Classical Heisenberg spins on the hexagonal lattice of chains, with J₁, J₂, J₃, J₅ and J₆

The infinite hexagonal lattice of chains consists of the integer points (x, y, z), with metric R² = 3x² + 3xy + 3y² + 2z². Each site has a classical unit vector S in three dimensions, and H = Σ J Sᵢ·Sⱼ, counting each pair once, with couplings labelled by symmetry class.

class | R² | example | pairs per site
1 | 2 | (0,0,0) to (0,0,1) | 1
2 | 3 | (0,0,0) to (1,0,0) | 3
3 | 5 | (0,0,0) to (1,0,1) | 6
5 | 9 | (0,0,0) to (1,1,0) | 3
6 | 11 | (0,0,0) to (1,0,2), Δz = ±2 | 6

Bound the ground-state energy per site, E₀, for (J₁, J₂, J₃, J₅, J₆) = (−20, −3, 2, 6, −4), (−12, 1, 5, 2, 1), (3, 2, −1, 1, 1) and (−10, 3, −4, 1, 1).

Decimal bounds are rounded outwards (lower ones down, upper ones up). The field that saturates the spins is rounded up, and gaps come from the printed bounds.

The Luttinger–Tisza method relaxes |S| = 1 on every site to ⟨|S|²⟩ = 1 on average. The energy is then a quadratic form in Fourier modes, so E₀ ≥ min λ(k), where λ is Λ = ½ Σ J e^(ik·r), summed over the separations r. Here k·r = ux + vy + wz.
Λ = J₁ cos w + J₂(cos u + cos(u−v) + cos v) + 2J₃(cos u cos w + cos u cos v cos w + sin u sin v cos w + cos v cos w) + J₅(cos(2u−v) + cos(u+v) + cos(u−2v)) + 2J₆(cos u cos 2w + cos u cos v cos 2w + sin u sin v cos 2w + cos v cos 2w)

Symmetric points of the zone give:
k₁ = (0°, 0°, 0°): J₁ + 3J₂ + 6J₃ + 3J₅ + 6J₆
k₂ = (180°, 0°, 0°): J₁ − J₂ − 2J₃ − J₅ − 2J₆
k₃ = (0°, 0°, 180°): 3J₂ + 3J₅ + 6J₆ − J₁ − 6J₃
k₄ = (120°, −120°, 0°): (2J₁ − 3J₂ − 6J₃ + 6J₅ − 6J₆)/2
k₅ = (180°, 0°, 180°): 2J₃ − J₁ − J₂ − J₅ − 2J₆
k₆ = (−120°, 120°, 180°): (6J₃ + 6J₅ − 2J₁ − 3J₂ − 6J₆)/2

For (−20, −3, 2, 6, −4), in terms of each class's mean C = ⟨Sᵢ·Sⱼ⟩, the energy per site is E = −20C₁ − 9C₂ + 12C₃ + 18C₅ − 24C₆ ≥ −83. A squared sum of the spins a, b, c, … of a cluster is never negative, and averaging it over the cluster's symmetry images constrains these means. Brackets give the classes of its pairs. Elaborate squares can do better than simple ones, but are listed only where they match the best bound from λ.
On the rectangle a (0,0,0), b (1,0,0), c (0,0,1), d (1,0,1) [ac, bd in class 1; ab, cd in 2; ad, bc in 3], ⟨|a − b − c + d|²⟩ = 4 − 4C₁ − 4C₂ + 4C₃, so L₁ = 1 − C₁ − C₂ + C₃ ≥ 0.
On the parallelogram a (0,0,−1), b (0,0,0), c (1,0,0), d (1,0,1) [ab, cd in 1; bc in 2; ac, bd in 3; ad in 6], ⟨|b + d − a − c|²⟩ = 4 − 4C₁ − 2C₂ + 4C₃ − 2C₆, so L₂ = 2 − 2C₁ − C₂ + 2C₃ − C₆ ≥ 0.
On the tetrahedron a (1,−1,0), b (−1,0,0), c (0,1,0), d (0,0,2) [ab, ac, bc in 5; ad, bd, cd in 6], ⟨|a + b + c − d|²⟩ = 4 + 6C₅ − 6C₆, so L₃ = 2 + 3C₅ − 3C₆ ≥ 0.
On the sites of L₃, L₄ = ⟨|a + b + c − 2d|²⟩ = 7 + 6C₅ − 12C₆ ≥ 0. So E + 67/2 = 6L₁ + 3L₂ + 5L₃ + (1/2)L₄ + 8(1 − C₁) ≥ 0.
In floating point, λ = −23, −19, −7, 17/2, 29, 121/2 at the symmetric points. A numerical search suggests the line k = (q, 0, 0). Along it, with t = cos q, λ = 12t² − 2t − 33, which is least at t = 1/12, where it is −397/12. The least found is −397/12, at k = (85.2°, 0°, 0°). A grid of N steps along each reciprocal period misses at most B(2π/N)²/8, where B sums bounds on Λ's second derivatives in those phases. With B = 260, the grids N = 8, 64, 8192 (refined only where needed, in interval arithmetic) have the least λ = −33, −33.0807, −33.0833, and so prove E₀ ≥ −53.1, −33.40, −33.0834, in 0.3 s.
Coplanar spins at azimuth k·r on the site at r, with k = (85.2°, 0°, 0°), all at polar angle 90° (as whenever none is given), have C = (1, 0.3891, 0.3891, −0.2729, 0.3891) and E ≤ −33.0833. So −33.0834 ≤ E₀ ≤ −33.0833. Relative to the size of the upper bound, the gaps were 151% (bonds), 1.3% (squares) and 0.00030% (Luttinger–Tisza, all from the grid and rounding). The lower bound used only ⟨|S|²⟩ = 1, so it holds for every mode. The uniform mode has eigenvalue −23, so at magnetization M, E ≥ −33.0834 + 10.0834M², and a field h ≥ 20.17, which adds −hM, saturates the spins.

For (−12, 1, 5, 2, 1), E = −12C₁ + 3C₂ + 30C₃ + 6C₅ + 6C₆ ≥ −57.
On the tetrahedron a (0,0,0), b (1,1,0), c (1,0,2), d (0,1,2) [cd in 2; ab in 5; ac, ad, bc, bd in 6], ⟨|a + b + c + d|²⟩ = 4 + 2C₂ + 2C₅ + 8C₆, so L₅ = 2 + C₂ + C₅ + 4C₆ ≥ 0.
On the tetrahedron a (−1,0,0), b (1,0,0), c (0,−1,1), d (0,1,1) [ac, bd in 3; ad, bc in a further class 6′, with R² = 11; ab, cd in a further class 7, with R² = 12], ⟨|b + d − a − c|²⟩ = 4 + 4C₃ − 4C₆′ − 4C₇, so 1 + C₃ − C₆′ − C₇ ≥ 0. On a (0,0,0), b (2,0,0), c (0,1,0), d (1,1,0), e (1,0,1), f (0,1,1) [cf in 1; ac, bd, cd, ef in 2; ae, af, be, ce, de, df in 3; ad, bc in 5; bf in 6′; ab in 7], ⟨|a + b + c + 2d + 2e + f|²⟩ = 12 + 2C₁ + 14C₂ + 26C₃ + 6C₅ + 2C₆′ + 2C₇, so 6 + C₁ + 7C₂ + 13C₃ + 3C₅ + C₆′ + C₇ ≥ 0. Adding these two cancels C₆′ and C₇ and leaves L₆ = 7 + C₁ + 7C₂ + 14C₃ + 3C₅ ≥ 0. So E + 27 = 9L₁ + (3/2)L₅ + (3/2)L₆ + (9/2)(1 − C₁) ≥ 0.
Here λ = 33, −27, −3, −51/2, 17, 57/2 at the symmetric points. The least found is −27, at k₂.
Collinear spins with k = (180°, 0°, 0°) have C = (1, −1/3, −1/3, −1/3, −1/3) and E = −27. So E₀ = −27. The gaps were 111% (bonds) and 0 (squares).

For (3, 2, −1, 1, 1), E = 3C₁ + 6C₂ − 6C₃ + 3C₅ + 6C₆ ≥ −24.
On the sites of L₁, ⟨|a + b + c + d|²⟩ = 4 + 4C₁ + 4C₂ + 4C₃, so L₇ = 1 + C₁ + C₂ + C₃ ≥ 0.
On the tetrahedron a (−1,0,0), b (1,0,0), c (0,−1,1), d (0,1,1) [ac, bd in 3; ad, bc in 6′; ab, cd in 7], ⟨|a − b − c + d|²⟩ = 4 − 4C₃ + 4C₆′ − 4C₇, so 1 − C₃ + C₆′ − C₇ ≥ 0. On a (0,0,0), b (2,0,0), c (0,1,0), d (1,1,0), e (1,0,1), f (0,1,1) [cf in 1; ac, bd, cd, ef in 2; ae, af, be, ce, de, df in 3; ad, bc in 5; bf in 6′; ab in 7], ⟨|a + b + c + 2d − 2e − f|²⟩ = 12 − 2C₁ + 14C₂ − 26C₃ + 6C₅ − 2C₆′ + 2C₇, so 6 − C₁ + 7C₂ − 13C₃ + 3C₅ − C₆′ + C₇ ≥ 0. Adding these two cancels C₆′ and C₇ and leaves L₈ = 7 − C₁ + 7C₂ − 14C₃ + 3C₅ ≥ 0. So E + 10 = (3/2)L₅ + L₇ + (1/2)L₈ + (5/2)(1 + C₁) ≥ 0.
Here λ = 12, 0, 18, 3, −10, −9 at the symmetric points. The least found is −10, at k₅.
Collinear spins with k = (180°, 0°, 180°) have C = (−1, −1/3, 1/3, −1/3, −1/3) and E = −10. So E₀ = −10. The gaps were 140% (bonds) and 0 (squares).

For (−10, 3, −4, 1, 1), E = −10C₁ + 9C₂ − 24C₃ + 3C₅ + 6C₆ ≥ −52.
On the sites of L₁, ⟨|a + b − c − d|²⟩ = 4 − 4C₁ + 4C₂ − 4C₃, so L₉ = 1 − C₁ + C₂ − C₃ ≥ 0.
On a (0,1,−1), b (0,0,0), c (1,0,0), d (1,1,0), e (1,0,1) [ce in 1; bc, cd in 2; ab, ac, ad, be, de in 3; bd in 5; ae in 6], ⟨|b + c + d − a − 2e|²⟩ = 8 − 4C₁ + 4C₂ − 14C₃ + 2C₅ + 4C₆, so L₁₀ = 4 − 2C₁ + 2C₂ − 7C₃ + C₅ + 2C₆ ≥ 0. So E + 16 = 3L₉ + 3L₁₀ + (1 − C₁) ≥ 0.
Here λ = −16, −8, 52, −5/2, −4, −13/2 at the symmetric points. The least found is −16, at k₁.
Collinear spins with k = (0°, 0°, 0°) have C = (1, 1, 1, 1, 1) and E = −16. So E₀ = −16. The gaps were 225% (bonds) and 0 (squares).